Ground-state bootstrap of a triangle of quartic oscillators with a tail

On the whole of ℝ⁴, with ħ = 1, H = 0.5p_x² + 0.5p_y² + 0.5p_z² + 0.125p_w² + V and
  V = (x² + y² + z² + w²) + (x⁴ + y⁴ + z⁴ + w⁴) + (x²y² + x²z² + y²z² + z²w²) + 0.1x².
Bound the ground energy E₀ on both sides.

Bounds, including derived ones, are rounded outwards (lower ones down, upper ones up). Widths, growth factors and percentages come from the printed numbers, and keep two significant digits.

Expanded, V = x⁴ + x²y² + x²z² + y⁴ + y²z² + z⁴ + z²w² + w⁴ + 1.1x² + y² + z² + w². The ground state is invariant under w → −w, z → −z, y → −y and x → −x. The partial derivatives of V are
  V_x = 4x³ + 2xy² + 2xz² + 2.2x
  V_y = 2x²y + 4y³ + 2yz² + 2y
  V_z = 2x²z + 2y²z + 4z³ + 2zw² + 2z
  V_w = 2z²w + 4w³ + 2w
Stationarity, ⟨[H, O]⟩ = 0, gives
  O = xp_x: ⟨p_x²⟩ = 4⟨x⁴⟩ + 2⟨x²y²⟩ + 2⟨x²z²⟩ + 2.2⟨x²⟩
  O = yp_y: ⟨p_y²⟩ = 2⟨x²y²⟩ + 4⟨y⁴⟩ + 2⟨y²z²⟩ + 2⟨y²⟩
  O = zp_z: ⟨p_z²⟩ = 2⟨x²z²⟩ + 2⟨y²z²⟩ + 4⟨z⁴⟩ + 2⟨z²w²⟩ + 2⟨z²⟩
  O = wp_w: ⟨p_w²⟩ = 8⟨z²w²⟩ + 16⟨w⁴⟩ + 8⟨w²⟩
So E₀ = ⟨ε⟩, with ε = 3x⁴ + 3x²y² + 3x²z² + 3y⁴ + 3y²z² + 3z⁴ + 3z²w² + 3w⁴ + 2.2x² + 2y² + 2z² + 2w².

Every state has ⟨O†O⟩ ≥ 0, and the ground state also has ⟨O†[H, O]⟩ ≥ 0, as O cannot lower its energy. For O = ∂_x + W, with a polynomial W, these are ⟨P⟩ ≥ 0 and ⟨N⟩ ≥ 0, where
  P = xV_x + W² − W_x, N = ½V_xx − 2WV_x + 0.5W_x² + 0.5W_y² + 0.5W_z² + 0.125W_w², and likewise in the other variables, with their own ⟨p²⟩ from above as the first term of P.

From below:
  O = ∂_x + 2x: P₁ = 4x⁴ + 2x²y² + 2x²z² + 6.2x² − 2
  O = ∂_y + 2y: P₂ = 2x²y² + 4y⁴ + 2y²z² + 6y² − 2
  O = ∂_z + 2.1z: P₃ = 2x²z² + 2y²z² + 4z⁴ + 2z²w² + 6.41z² − 2.1
  O = ∂_w + 3.5w: P₄ = 8z²w² + 16w⁴ + 20.25w² − 3.5
  ε − 0.5P₁ − 0.5P₂ − 0.5P₃ − 0.125P₄ = x⁴ + x²y² + x²z² + y⁴ + y²z² + z⁴ + z²w² + w⁴ − 0.9x² − y² − 1.205z² − 0.53125w² + 3.4875
This equals 3.05 + vᵀGv, where the positive pivots of G's Gaussian elimination show that it is a sum of squares:
  v = (w², z², y², x², 1), G = [1, 0.5, 0, 0, −0.265625; 0.5, 1, 0.5, 0.5, −0.6025; 0, 0.5, 1, 0.5, −0.5; 0, 0.5, 0.5, 1, −0.45; −0.265625, −0.6025, −0.5, −0.45, 0.4375], pivots ≈ 1.0, 0.75, 0.67, 0.63, 0.0074
Hence E₀ ≥ 3.05.

From above:
  O = ∂_x + 2.6x: N₅ = −20.8x⁴ − 10.4x²y² − 10.4x²z² − 5.44x² + y² + z² + 4.48
  O = ∂_y + 2.6y: N₆ = −10.4x²y² − 20.8y⁴ − 10.4y²z² + x² − 4.4y² + z² + 4.38
  O = ∂_z + 2.6z: N₇ = −10.4x²z² − 10.4y²z² − 20.8z⁴ − 10.4z²w² + x² + y² − 4.4z² + w² + 4.38
  O = ∂_w + 4.3w: N₈ = −17.2z²w² − 34.4w⁴ + z² − 11.2w² + 3.31125
  −ε − 0.21N₅ − 0.21N₆ − 0.2N₇ − 0.13N₈ = 1.368x⁴ + 1.368x²y² + 1.264x²z² + 1.368y⁴ + 1.264y²z² + 1.16z⁴ + 1.316z²w² + 1.472w⁴ − 1.4676x² − 1.486y² − 1.67z² − 0.744w² − 3.1670625
This equals −3.9 + vᵀGv:
  v = (w², z², y², x², 1), G = [1.472, 0.658, 0, 0, −0.372; 0.658, 1.16, 0.632, 0.632, −0.835; 0, 0.632, 1.368, 0.684, −0.743; 0, 0.632, 0.684, 1.368, −0.7338; −0.372, −0.835, −0.743, −0.7338, 0.7329375], pivots ≈ 1.5, 0.87, 0.91, 0.85, 0.011
Hence E₀ ≤ 3.9.

Give weight 1 to x, y, z and w and weight 2 to each momentum. Both conditions, for all O up to a total weight, and stationarity, for products of two such O, form a semidefinite program in the moments. Its least and greatest ⟨H⟩ bound E₀, and its duals are checked exactly. The width between the bounds is relative to the zero-point energy, E₀ − min V ≈ 3.40.

constraints | free moments | lower | upper | width | seconds
⟨V⟩ with position moments only | 14 | 0 | none | — | 0.07
weight 2, without ⟨O†[H, O]⟩ ≥ 0 | 14 | 3.06 | none | — | 0.08
weight 2 (19 operators) | 14 | 3.06 | 3.88 | 0.24 | 0.1
weight 3 (55 operators) | 40 | 3.3961 | 3.422 | 0.0076 | 0.6
weight 4 (140 operators) | 93 | 3.3975278 | 3.39773 | 5.9×10⁻⁵ | 3
weight 5 (316 operators) | 205 | 3.39753294 | 3.39753304 | 2.9×10⁻⁸ | 33

Trial states give E₀ ≤ 3.3999 (Hartree product) and E₀ ≤ 3.39753297 (15 oscillator states a variable). The bootstrap's upper bound passes the first at weight 4.

With constraints left out at weight 4, each bound's distance from the opposite end of the best interval, [3.39753294, 3.39753297], grows by the factor in brackets:

restriction | lower | upper
no O above weight 2 mixes three variables | 3.3975270 (×1.2) | 3.39774 (×1.1)
⟨O†O⟩ only without momenta | 2.93 (×90000) | 3.427 (×150)
no O of weight 4 acts on y | 3.39700 (×100) | 3.4075 (×51)
no O of weight 4 acts on z | 3.39702 (×99) | 3.408 (×53)
no O of weight 4 acts on w | 3.39739 (×28) | 3.4006 (×16)

The same constraints bound other means. The further columns are uncertified.

mean of | certified at weight 4 | a loose optimum at weight 2, without ⟨O†[H, O]⟩ ≥ 0 | Hartree product state
x² | [0.21437, 0.21448] | 0.24 | 0.21
y² | [0.21788, 0.21800] | 0.25 | 0.22
z² | [0.21356, 0.21367] | 0.24 | 0.21
w² | [0.12731, 0.12736] | 0.14 | 0.13
x²y² | [0.04536, 0.04548] | 0.061 | 0.047
z²w² | [0.02652, 0.02657] | 0.035 | 0.027
y²w² | [0.02774, 0.02780] | 0.036 | 0.028
x⁴ | [0.13043, 0.13056] | 0.060 | 0.13
p_x² | [1.17352, 1.17374] | 1.02 | 1.17

O = w − 0.01z²w − 0.09w³ has zero mean, ⟨O[H, O]⟩ ≤ 0.1164 and ⟨O²⟩ ≥ 0.1186, so E₁ − E₀ ≤ 0.982 (diagonalization gives 0.980). A Gaussian with variances 0.21, 0.21, 0.21 and 0.13 gives E₀ ≤ 3.4143, above the best upper bound by 0.49% of the zero-point energy. The harmonic approximation min V + ½Σω, with min V ≈ 0 and ω ≈ 0.71, 1.41, 1.41, 1.48, gives 2.505, which is provably too low.